Casimir bounds for Fe₉ as a ring of 9

All 9 sites are Fe³⁺ (s = 5/2). H = Σ J Sᵢ·Sⱼ over 9 bonds (model values, cm⁻¹):
J = 60 on 1–2, 1–9, 2–3, 3–4, 4–5, 5–6, 6–7, 7–8, 8–9
Bound E₀, the lowest of its 1.0×10⁷ energies, by splitting H into solvable pieces.

Bounds, including those in the coupled state's steps, are rounded outwards (lower ones down, upper ones up). Gaps, the slack and its shares come from the printed numbers.

If H is a sum of pieces, E₀ is at least the sum of their lowest eigenvalues. S(A) sums the spins on the sites A, so S(A)² = Σ s(s+1) + 2Σ Sᵢ·Sⱼ. Two such spins of sizes a and b, coupled to c (written a ⊗ b → c), have S(A)·S(B) = [c(c+1) − a(a+1) − b(b+1)]/2. Images are under the 18 symmetries generated by (2 9)(3 8)(4 7)(5 6) and (1 2 3 4 5 6 7 8 9).

Minimizing each bond, E₀ ≥ −9×60×(5/2)×(5/2 + 1) = −4725. That would need S₁·S(2,9) = −2×8.75 = −17.5, below its minimum −15.

A star is a site with some of its neighbours. A linear program shares the couplings among stars:
  30 S₁·S(2,9) ≥ −30×(5/2)×(5 + 1) = −450 [9 images]
Pairs in several pieces get their full J: 2×30 = 60 on 1–2 (and pairs equivalent by symmetry). So E₀ ≥ −9×450 = −4050.

S(A)², S(B)² and S(A)·S(B) commute, so mixed pieces are solvable too, bonded or not:
  −0.4 S(1,2,3)·S(5,6,7,8) + 0.1 S(1,2,3)² + 0.4 S(5,6,7,8)² is least at 1/2 ⊗ 0 → 1/2: −0.4×0 + 0.1×0.75 + 0.4×0 = 0.075 [9 images]
  −0.8 S₁·S(3,5,6,8) + 0.2 S(3,5,6,8)² is least at 5/2 ⊗ 5 → 15/2: −0.8×12.5 + 0.2×30 = −4 [9 images]
  28.4 S₁·S(2,9) + 7.1 S(2,9)² is least at 5/2 ⊗ 5 → 5/2: 28.4×(−15) + 7.1×30 = −213 [9 images]
  −7.2 S₁·S(3,8) + 1.8 S(3,8)² is least at 5/2 ⊗ 5 → 15/2: −7.2×12.5 + 1.8×30 = −36 [9 images]
Pairs in several pieces get their full J: 2×28.4 + 3×0.8 + 0.4 + 2×0.2 = 60 on 1–2; 14.2 + 2×0.8 + 2×0.4 + 0.2 − 2×0.4 − 2×0.8 − 2×7.2 = 0 on 1–3; 0.8 + 2×0.4 − 4×0.4 = 0 on 1–4; 3.6 + 0.4 − 6×0.4 − 2×0.8 = 0 on 1–5 (and pairs equivalent by symmetry). Subtract the squares' s(s+1) terms, 184.5×8.75 = 1614.375. So E₀ ≥ 9×0.075 − 9×4 − 9×213 − 9×36 − 1614.375 = −3890.7.

Any state's mean energy bounds E₀ from above. A collinear state with 2, 4, 6, 8 down frustrates 1–9 and gives −8×375 + 375 = −2625. In a coupled state Sᵢ acts as gᵢS(A) (projection theorem), with g = 1 at first. Joining A to B adds the energy K times the product S(A)·S(B), where K = Σ J gᵢgⱼ over the bonds between them:
  Align S(1,8) to 5: g = 1/2.
  Align S(2,4) to 5: g = 1/2.
  Align S(5,7) to 5: g = 1/2.
  S(2,4) with S₃, 5 ⊗ 5/2 → 5/2: product (8.75 − 30 − 8.75)/2 = −15, K = 2×60×(1/2) = 60, energy −900; g scales by (30 − 15)/8.75 = 12/7 and −5/7.
  S(1,8) with S₉, 5 ⊗ 5/2 → 5/2: product (8.75 − 30 − 8.75)/2 = −15, K = 2×60×(1/2) = 60, energy −900; g scales by (30 − 15)/8.75 = 12/7 and −5/7.
  S(1,8,9) with S(2,3,4), 5/2 ⊗ 5/2 → 3: product (12 − 8.75 − 8.75)/2 = −2.75, K = 60×(6/7)×(6/7) = 2160/49, energy −5940/49; g scales by 1/2 and 1/2.
  S(1,2,3,4,8,9) with S₆, 3 ⊗ 5/2 → 11/2: product (35.75 − 12 − 8.75)/2 = 7.5, K = 0, energy 0; g scales by (12 + 7.5)/35.75 = 6/11 and 5/11.
  S(1,2,3,4,6,8,9) with S(5,7), 11/2 ⊗ 5 → 1/2: product (0.75 − 35.75 − 30)/2 = −32.5, K = 2×60×(18/77)×(1/2) + 2×60×(5/11)×(1/2) = 3180/77, energy < −1342.2.
So E₀ ≤ −2×900 − 5940/49 − 1342.2 < −3263.4, with S = 1/2.

method | certified E₀ | relative gap to −3738.9
9 bonds | ≥ −4725.0 | 26%
+ 9 stars | ≥ −4050.0 | 8.3%
36 pieces as above | ≥ −3890.7 | 4.1%
best mixed pieces found (0.1 s) | ≥ −3883.6 | 3.9%
SDP, ⟨O†O⟩ ≥ 0 for O linear in the spins (4 moments, <0.1 s) | ≥ −4440.1 | 19%
SDP, O quadratic (54 moments, 0.1 s) | ≥ −3777.9 | 1.0%
collinear | ≤ −2625.0 | 30%
coupled | ≤ −3263.4 | 13%
matrix-product state (80 multiplets kept, S = 1/2, 3 s) | ≤ −3738.9 | 0

Uncertified ⟨Sᵢ·Sⱼ⟩, averaged over images, in the matrix-product state (coupled state in brackets): −6.92 (−6.04) on 1–2. The last split's slack, −3738.9 + 3890.7 = 151.8, divides among its pieces by how far their means in that state (from unrounded correlations) exceed their minima:
piece | mean | minimum | share with images
28.4 S₁·S(2,9) + 7.1 S(2,9)² | −205.4 | −213 | 45%
−7.2 S₁·S(3,8) + 1.8 S(3,8)² | −29.74 | −36 | 37%
−0.4 S(1,2,3)·S(5,6,7,8) + 0.1 S(1,2,3)² + 0.4 S(5,6,7,8)² | 1.8 | 0.075 | 10%
−0.8 S₁·S(3,5,6,8) + 0.2 S(3,5,6,8)² | −2.7 | −4 | 8%